A lower bound from overlapping impurity models for pyracylene in the Hubbard model

The molecule is C₁₄H₈, with the SMILES C1=Cc2ccc3c4c(ccc1c24)C=C3. Its 14 carbons, numbered in that order, have one π orbital each, and the 17 bonds are 1–2–…–12, 13–14, 1–11, 3–12, 6–14, 7–12 and 8–13. The Hamiltonian is H = −t Σ hᵢⱼ + U Σ nᵢ↑nᵢ↓, where hᵢⱼ = Σσ (c†ᵢσ cⱼσ + h.c.) hops along a bond. Here t = 1 and U = 2, so energies are in units of t.

We bound E₀, the lowest energy of this finite lattice model with 14 π electrons, by writing H as small impurity models plus free electrons.

Bounds are rounded outwards (lower ones down, upper ones up). Gaps and their percentages come from the printed numbers.

The Hückel levels are −2.562, −2, −1.732, −1 (three times), −0.414, 0, 1 (twice), 1.562, 1.732, 2 and 2.414, so 14 free electrons close a shell below a gap of 0.414. The best determinant found, which breaks spin symmetry with |n↑ − n↓| up to 0.35, gives −12.436 and a matrix-product state of bond dimension 320 gives E₀ ≤ −13.332. The difference, 0.896, serves as the correlation energy.

Let P be the spin-summed density matrix of free electrons at a temperature τ. For τ = 0.5, the best of seven tried for single atoms, the chemical potential is −0.05 and the occupations, each rounded from its full value, are 1.99, 1.96, 1.93, 1.74 (×3), 1.35, 0.95, 0.22 (×2), 0.08, 0.05, 0.03 and 0.01. In P, atom i is tied to just one other orbital, its bath fᵢ ∝ Σ Pᵢⱼcⱼ over j ≠ i. Since 2n↑n↓ = (n − 1)² + (n − 1), we take from H, for each atom, the two-orbital piece (nᵢ − 1)² − vΣσ(c†ᵢσfᵢσ + h.c.) + a(nᵢ − 1) + b(Σσ f†ᵢσfᵢσ − 1), with fᵢ normalized. What remains has no interaction, and the lowest energies of all the parts add up to a lower bound, although the fᵢ overlap. A piece's lowest energy is taken over all electron numbers. Below, fᵢ is row i of 100P, rounded and without its smallest entries, for the first of the equivalent atoms; v, a and b are tuned; and the slack is the piece's mean in the symmetry-averaged trial state less its bound.

atoms | fᵢ ∝ | v | a | b | energy ≥ | slack
1, 2, 13, 14 | 58c₂ + 49c₁₁ − 9c₄ − 7c₉ − 7c₁₂ − 5c₃ − 5c₇ | 0.44 | 0.34 | 0.35 | −0.5148 | 0.077
3, 6, 8, 11 | 51c₄ + 49c₂ + 46c₁₂ − 12c₆ − 6c₁₁ − 5c₁ − 5c₁₀ − 3c₈ | 0.52 | 0.41 | 0.44 | −0.6569 | 0.080
4, 5, 9, 10 | 59c₅ + 51c₃ − 13c₇ − 9c₁ − 7c₁₄ − 5c₁₁ + 4c₉ | 0.45 | 0.28 | 0.24 | −0.5299 | 0.070
7, 12 | 49c₁₂ + 46c₆ + 46c₈ − 13c₄ − 13c₁₀ − 7c₁₃ − 7c₁₄ − 5c₁ − 5c₂ | 0.58 | 0.25 | 0.27 | −0.7633 | 0.071

The 14 pieces add up to at least −8.333. H's one-body matrix less theirs has eigenvalues e = −2.176, −1.733, −1.374, −0.820, −0.747, −0.559, −0.403, −0.402 (twice), −0.400, −0.399, −0.294, 0.101 and 0.330, and the remainder is Σ e(n − 1) over those orbitals. With 14 electrons Σ e(n − 1) is at least −6.346, so E₀ ≥ −6.346 − 8.333 = −14.679. The 14 pieces' slacks add up to 1.050, which is 78% of the 1.347 between this and the upper bound. The pieces take so much hopping that the gap at the Fermi level shrinks from 0.414 to almost nothing in the remainder.

With P unrounded, τ sets how far the baths reach. A piece can also be a bond with its baths (orthogonalized to it and each other), any one-body terms and tuned shares of U. Each bound is found and verified in about 0.2 s for atoms and 1.6 s for bonds, and gaps are shares of the correlation energy.

τ | neighbours' share of Σ Pᵢⱼ², i ≠ j | E₀ ≥ from 14 atoms | gap | E₀ ≥ from 17 bonds | gap
0.1 | 86% | −15.574 | 250% | −13.933 | 67%
0.2 | 90% | −15.139 | 202% | −13.999 | 74%
0.3 | 92% | −14.792 | 163% | −13.994 | 74%
0.5 | 95% | −14.648 | 147% | −13.943 | 68%
0.7 | 97% | −14.748 | 158% | −13.923 | 66%
1 | 99% | −14.931 | 178% | −13.953 | 69%
2 | 99.9% | −15.268 | 216% | −14.049 | 80%

At τ = 0.7, the 26 connected triples with their baths (up to six orbitals, 47 s) give E₀ ≥ −13.653, a gap of 36%. Without baths, the bounds and gaps are −19.332 (670%) for atoms, −17.618 (478%) for bonds, −15.946 (292%) for triples and −14.733 (156%) for connected sets of four. At best, −13.653 ≤ E₀ ≤ −13.332. At other U, the best of those temperatures give:

U | best determinant | E₀ ≤ | τ | E₀ ≥ from atoms | gap | τ | E₀ ≥ from bonds | gap
1 | −15.904 | −16.133 | 0.3 | −16.763 | 275% | 0.1 | −16.327 | 85%
4 | −7.215 | −9.166 | 1 | −11.585 | 124% | 1 | −10.211 | 54%
8 | −3.711 | −5.154 | 2 | −7.587 | 169% | 2 | −6.068 | 63%